Intermediate Hamiltonians for a Klapisch-type model potential

In the continuum in three dimensions, H = −½∇² + V(r) in atomic units, with V(r) = −(1 + 4e^(−4r) + 2r e^(−2r))/r. Bound the lowest level E with ℓ = 0 and with ℓ = 1, by splitting off a solvable Coulomb Hamiltonian H₀ and projecting the rest on N functions. Errors, in brackets, are relative to the binding energy.

Bounds are rounded outwards (lower ones down, upper ones up), and the Sturmians' κ and Z in the safe direction. Errors come from the printed numbers.

Write H = H₀ + W with W > 0. By Cauchy–Schwarz, W ≥ Σ|i⟩(B⁻¹)ᵢⱼ⟨j| for any N functions, where Bᵢⱼ = ⟨i|1/W|j⟩. Bazley takes H₀'s lowest eigenstates, so the levels are bounded below by those of an N×N matrix, but capped at the first level of H₀ that is left out. Ritz's upper bound uses ⟨i|W|j⟩ in place of B⁻¹. Integrals and eigenvalues are enclosed in interval arithmetic, and errors are measured from the middle of a validated node count's interval. The tables give that matrix's lowest eigenvalue, the cap, and the resulting bounds.

For ℓ = 0, −4.1931727 < E < −4.1931726, and the next level is between −0.26931 and −0.26930. The base potential −5/r leaves W = 4/r − 2e^(−2r) − 4e^(−4r)/r. H₀'s levels begin −12.5, −25/8 and −25/18, and its first two reduced radial functions are r e^(−5r) and (1 − 5r/2)r e^(−5r/2). In the first, ⟨1/W⟩ ≈ 0.1233402, whose inverse 8.10766 replaces ⟨W⟩ = 45715/5292 ≈ 8.63851. For N = 2, with normalized functions, B ≈ [[0.1233402, −0.02311033], [−0.02311033, 0.3219705]] and B⁻¹ ≈ [[8.21818, 0.589883], [0.589883, 3.14822]].
N | matrix's lowest | cap | lower | Ritz | lower, next level
1 | −4.392 | −25/8 | −4.40 (4.9%) | −3.86 (7.9%) | −3.13 (1060%)
2 | −4.361 | −25/18 | −4.37 (4.2%) | −4.07 (2.9%) | −1.39 (416%)
3 | −4.352 | −25/32 | −4.36 (4.0%) | −4.099 (2.2%) | −0.782 (190%)
4 | −4.349 | −0.5 | −4.35 (3.7%) | −4.106 (2.1%) | −0.500 (86%)
6 | −4.346 | −25/98 | −4.35 (3.7%) | −4.111 (2.0%) | −0.2758 (2.4%)

Bound Coulomb states are not complete, but the Sturmians Sₙ, which are r e^(−κr) times Laguerre polynomials orthonormal in the weight 1/r, are. With a base −Z/r, they make H₀ + ½κ² diagonal, with entries κ(n + 1) − Z for n = 0, 1, …. Projecting W on Sₙ/r then proves E ≥ −½κ² if that diagonal plus B⁻¹ is positive, and no omitted entry is negative. Any Z ≥ 5 keeps W positive, and Z is taken about as large as the omitted entries allow. The Ritz column uses its own κ, at which −½κ² is its result. For N = 1, κ = 3 and Z = 5.99 give the entries −2.99 and 0.01, and B⁻¹ ≈ 2.99098 lifts the first to 0.00098. For N = 2, κ = 2.909 and Z = 8.7 give the entries −5.791, −2.882 and 0.027. Then B ≈ [[0.1700828, 0.02200977], [0.02200977, 0.1601350]], and the sum [[0.194957, −0.822740], [−0.822740, 3.47581]] has determinant 0.00073.
N | κ | Z | lower | Sturmian Ritz | time
1 | 3 | 5.99 | −4.50 (7.3%) | −3.22 (23%) | 60 ms
2 | 2.909 | 8.7 | −4.232 (0.93%) | −3.98 (5.1%) | 0.2 s
3 | 2.8984 | 11.5 | −4.2004 (0.17%) | −4.141 (1.2%) | 0.3 s
4 | 2.89642 | 14.4 | −4.1947 (0.036%) | −4.179 (0.34%) | 0.4 s
6 | 2.895952 | 20 | −4.193269 (0.0023%) | −4.1920 (0.028%) | 0.7 s
From below, two Sturmians beat the best result with six bound states.

For ℓ = 1, −0.140799 < E < −0.140798, and the next level is between −0.06033 and −0.06032. With the base −5/r, H₀'s levels begin −25/8, −25/18 and −25/32, and its first two reduced radial functions are r²e^(−5r/2) and (1 − 5r/6)r²e^(−5r/3). In the first, ⟨1/W⟩ ≈ 0.275379, whose inverse 3.63136 replaces ⟨W⟩ ≈ 4.15183. For N = 2, with normalized functions, B ≈ [[0.275379, −0.0827467], [−0.0827467, 0.633504]] and B⁻¹ ≈ [[3.77971, 0.493696], [0.493696, 1.64301]].
N | matrix's lowest | cap | lower | Ritz | lower, next level
1 | 0.5064 | −25/18 | −1.39 (887%) | 1.03 (832%) | −1.39 (2200%)
2 | −0.0784 | −25/32 | −0.782 (455%) | −0.051 (64%) | −0.782 (1200%)
3 | −0.13620 | −0.5 | −0.500 (255%) | −0.1324 (6.0%) | −0.500 (729%)
4 | −0.140943 | −25/72 | −0.348 (147%) | −0.14036 (0.31%) | −0.348 (477%)
6 | −0.141045 | −25/128 | −0.196 (39%) | −0.14053 (0.19%) | −0.196 (225%)
The cap sets the lower bound on E at N = 1, 2, 3, 4 and 6.

With Sturmians, the entries are κ(n + 2) − Z. For N = 1, κ = 1.67 and Z = 5 give the entries −1.66 and 0.01, and B⁻¹ ≈ 3.54633 lifts the first to 1.9. For N = 2, κ = 1.25 and Z = 5 give the entries −2.5, −1.25 and 0. Then B ≈ [[0.269341, 0.0175780], [0.0175780, 0.273564]], and the sum [[1.22840, −0.239570], [−0.239570, 2.42085]] has determinant 2.9.
N | κ | Z | lower | Sturmian Ritz | time
1 | 1.67 | 5 | −1.40 (894%) | −0.1361 (3.3%) | 80 ms
2 | 1.25 | 5 | −0.782 (455%) | −0.1378 (2.1%) | 0.2 s
3 | 1 | 5 | −0.500 (255%) | −0.1388 (1.4%) | 0.2 s
4 | 0.834 | 5 | −0.348 (147%) | −0.1395 (0.92%) | 0.4 s
6 | 0.625 | 5 | −0.196 (39%) | −0.14026 (0.38%) | 0.8 s
From below, these Sturmians don't beat the best result with six bound states.